An off-centre donor in a parabolic well and a perpendicular magnetic field

The confinement has ω_z = 4, and B = 1 lies along z. In effective atomic units and without spin, H = ½(p + A)² + 8(z − 0.5)² − 1/r, with A = (−½y, ½x, 0). Enclose E, the lowest level with L_z = m = 0, in the 3D continuum.

Bounds, including intermediate ones, are rounded outwards (lower ones down, upper ones up). Gaps and percentages come from the printed numbers.

In this sector H = H₀ − 1/r with H₀ = ½p² + 0.125ρ² + 8z² − 8z + 2, where ρ² = x² + y². Its transverse frequency is 0.5. Its spectrum in the sector starts at E₀ = 0.5 + 0.5·4 = 2.5.

Dropping the harmonic terms leaves the Coulomb level n = 1, so E ≥ −1/2. By the diamagnetic inequality, 0.25(p + A)² − 1/r ≥ −0.5/0.5. The rest of H is at least 1.664, so E ≥ 0.664. Giving 0.26p² to the attraction puts its level n = 1 at −0.5/0.52. Then H₀ − 0.26p² starts at 2.5·√0.48 ≥ 1.732. Together, E ≥ 0.770. From above, the trial function e^(−λr) with nℓ = 1s has ⟨H⟩ = 0.5λ² − λ + 2 + 8.25/λ², and λ = 2.3 gives E ≤ 3.905.

To prove E ≥ ε, show that H − ε has no negative eigenvalue. For a share t of the kinetic energy, write H − ε = [t(p² + λ²)/2 − 1/r] + W. The bracket is diagonal in the Sturmians, which are Coulomb functions with the common exponent λ and ⟨1/r⟩ = 1. Its entries are tλn − 1, with n = radial nodes + ℓ + 1, so only the first few are negative. If W ≥ 0, then W ≥ WP(PWP)⁻¹PW for any projector P (Aronszajn), and with P on a few Sturmians that leaves a finite matrix. For one function φ, with w = ⟨s, Wφ⟩ on each Sturmian s, the determinant changes sign, so that one negative eigenvalue is lifted, if ⟨φ, Wφ⟩ + Σw²/(tλn − 1) < 0. Sturmians left out of a table have w = 0.

Take t = 0.183, λ = 3.5 and ε = 1.12. Then H₀ − 0.0915p² starts at 2.5·√0.817 ≥ 2.2597. That is at least ε + tλ²/2 = 2.240875, so W ≥ 0. For the single Sturmian φ with nℓ = 1s,
  Wφ = [2.8595/r − 5.245 + 0.125ρ² + 8z² − 8z]φ.
The table has each operator's element between s and φ at λ = 1. By scaling, w is their sum with the weights −5.245/3.5 ≈ −1.49857, 0.125/3.5³ ≈ 0.00291545, 8/3.5³ ≈ 0.186589 and −8/3.5² ≈ −0.653061, plus 2.8595 for s = φ.
s (nℓ) | overlap | ρ² | z² | z | w | tλn − 1 | w²/(tλn − 1)
1s | 1 | 2 | 1 | 0 | 1.5533 | −0.3595 | −6.7114
2s | −√2/2 | −3√2 | −3√2/2 | 0 | 0.65146 | 0.281 | 1.5103
2p | 0 | 0 | 0 | √2 | −0.92357 | 0.281 | 3.0355
3s | 0 | 2√3 | √3 | 0 | 0.33328 | 0.9215 | 0.12054
3p | 0 | 0 | 0 | −√2/2 | 0.46178 | 0.9215 | 0.23141
3d | 0 | −√6 | √6 | 0 | 0.44991 | 0.9215 | 0.21966
4s | 0 | −1 | −1/2 | 0 | −0.096210 | 1.562 | 0.00593
4d | 0 | 1 | −1 | 0 | −0.18367 | 1.562 | 0.021597
The last column and ⟨φ, Wφ⟩ = 1.5533 add up to −0.013 < 0. That lifts the bracket's only negative entry, so E ≥ 1.12.

A mixture φ = Σ c·s does better, at t = 0.2, λ = 3 and ε = 1.28. Then H₀ − 0.1p² starts at 2.5·√0.8 ≥ 2.2360. That covers ε + tλ²/2 = 2.18. With ⟨X⟩ for ⟨s, Xφ⟩ at λ = 3,
  w = ⟨s, Wφ⟩ = 2.4·n·c − 3.78⟨1⟩ + 0.125⟨ρ²⟩ + 8⟨z²⟩ − 8⟨z⟩.
s (nℓ) | c | ⟨1⟩ | ⟨ρ²⟩ | ⟨z²⟩ | ⟨z⟩ | w | tλn − 1 | w²/(tλn − 1)
1s | 8 | 2.9024 | 0.74973 | 0.37486 | 0.31427 | 8.807 | −0.4 | −193.9
2s | −1 | −2.552 | −1.776 | −0.8878 | −0.6667 | 2.856 | 0.2 | 40.78
2p | 2 | 1.3333 | 0.44444 | 0.66667 | 1.5904 | −2.774 | 0.2 | 38.48
3s | 0 | 0.4082 | 1.752 | 0.8761 | 0.5443 | 1.330 | 0.8 | 2.211
3p | 0 | −0.6667 | −0.6667 | −1.000 | −1.073 | 3.021 | 0.8 | 11.41
3d | 0 | 0 | −1.0465 | 1.0465 | 0.76980 | 2.083 | 0.8 | 5.424
4s | 0 | 0 | −0.7677 | −0.3839 | −0.1571 | −1.910 | 1.4 | 2.606
4p | 0 | 0 | 0.4216 | 0.6325 | 0.1757 | 3.707 | 1.4 | 9.816
4d | 0 | 0 | 0.6106 | −0.6106 | −0.3143 | −2.294 | 1.4 | 3.759
4f | 0 | 0 | −0.5622 | 0.5622 | 0 | 4.427 | 1.4 | 14.00
5s | 0 | 0 | 0.1171 | 0.05856 | 0 | 0.4831 | 2 | 0.12
5p | 0 | 0 | −0.09938 | −0.1491 | 0 | −1.205 | 2 | 0.7260
5d | 0 | 0 | −0.09799 | 0.09799 | 0 | 0.7717 | 2 | 0.30
5f | 0 | 0 | 0.1988 | −0.1988 | 0 | −1.566 | 2 | 1.226
Here Σ cw = 62.05 and the last column sums to −63.04. Their total is negative, so E ≥ 1.28.

Now P takes all Sturmians with n ≤ N. The upper bound is Rayleigh–Ritz's in the same shells, with its own λ, and both are checked in interval arithmetic.
N | functions | λ | t | lower | upper | gap/binding | seconds, given λ
1 | 1 | 3.5 | 0.183 | 1.12 | 4.0 | 2.7 | 0.04
2 | 3 | 3 | 0.201 | 1.31 | 1.93 | 0.58 | 0.04
3 | 6 | 2.5 | 0.251 | 1.370 | 1.80 | 0.40 | 0.02
5 | 15 | 3 | 0.1865 | 1.414 | 1.503 | 0.083 | 0.02
7 | 28 | 3 | 0.185 | 1.4239 | 1.448 | 0.023 | 0.02
10 | 55 | 4 | 0.1151 | 1.4300 | 1.4327 | 0.0025 | 0.04
14 | 105 | 5 | 0.07759 | 1.431041 | 1.43119 | 1.4e-4 | 0.1
20 | 210 | 5 | 0.07759 | 1.4310845 | 1.4310905 | 5.6e-6 | 0.5
28 | 406 | 5 | 0.07759 | 1.43108928 | 1.43108941 | 1.2e-7 | 2
The binding energy obeys 1.06891059 ≤ E₀ − E ≤ 1.06891072, and relative gaps use its lower end. The earlier lower bounds fall short of the best upper one by 181% (free atom), 72% (diamagnetic inequality), 62% (shared kinetic energy), 29% (one-function projection) and 14% (mixture).

Keeping only the lowest angular momenta, at N = 14 and the same λ, with t searched afresh:
max ℓ | its weight in ψ at N = 28 (uncertified) | lower | upper
0 | 0.6928 | 0.98 | 3.7
1 | 0.2311 | 1.362 | 1.74
2 | 0.0253 | 1.370 | 1.72
3 | 0.0415 | 1.407 | 1.504
4 | 0.0013 | 1.420 | 1.492

The best Ritz function's moments (uncertified), with the first trial's in brackets, are ⟨1/r⟩ ≈ 1.28 (2.30), ⟨ρ²⟩ ≈ 1.00 (0.378), ⟨z²⟩ ≈ 0.323 (0.189) and ⟨z⟩ ≈ 0.446 (0).

Other levels, bounded the same way:
sector | level | lower | upper | level − E ≥ | ≤
m = −1 | 1 | 1.8876 | 1.8877 | 0.4565 | 0.4567
m = −2 | 1 | 2.0351 | 2.0353 | 0.6040 | 0.6043
m = −3 | 1 | 2.1115 | 2.1117 | 0.6804 | 0.6807

Varying a factor on the confining frequencies:
factor | E₀ | binding at least | at most
0.3 | 1.1 | 1.0528 | 1.0529
0.7 | 1.9 | 1.0766 | 1.0768
1 | 2.5 | 1.0689 | 1.0690
1.4 | 3.3 | 1.0546 | 1.0547
So the binding energy isn't monotonic in it.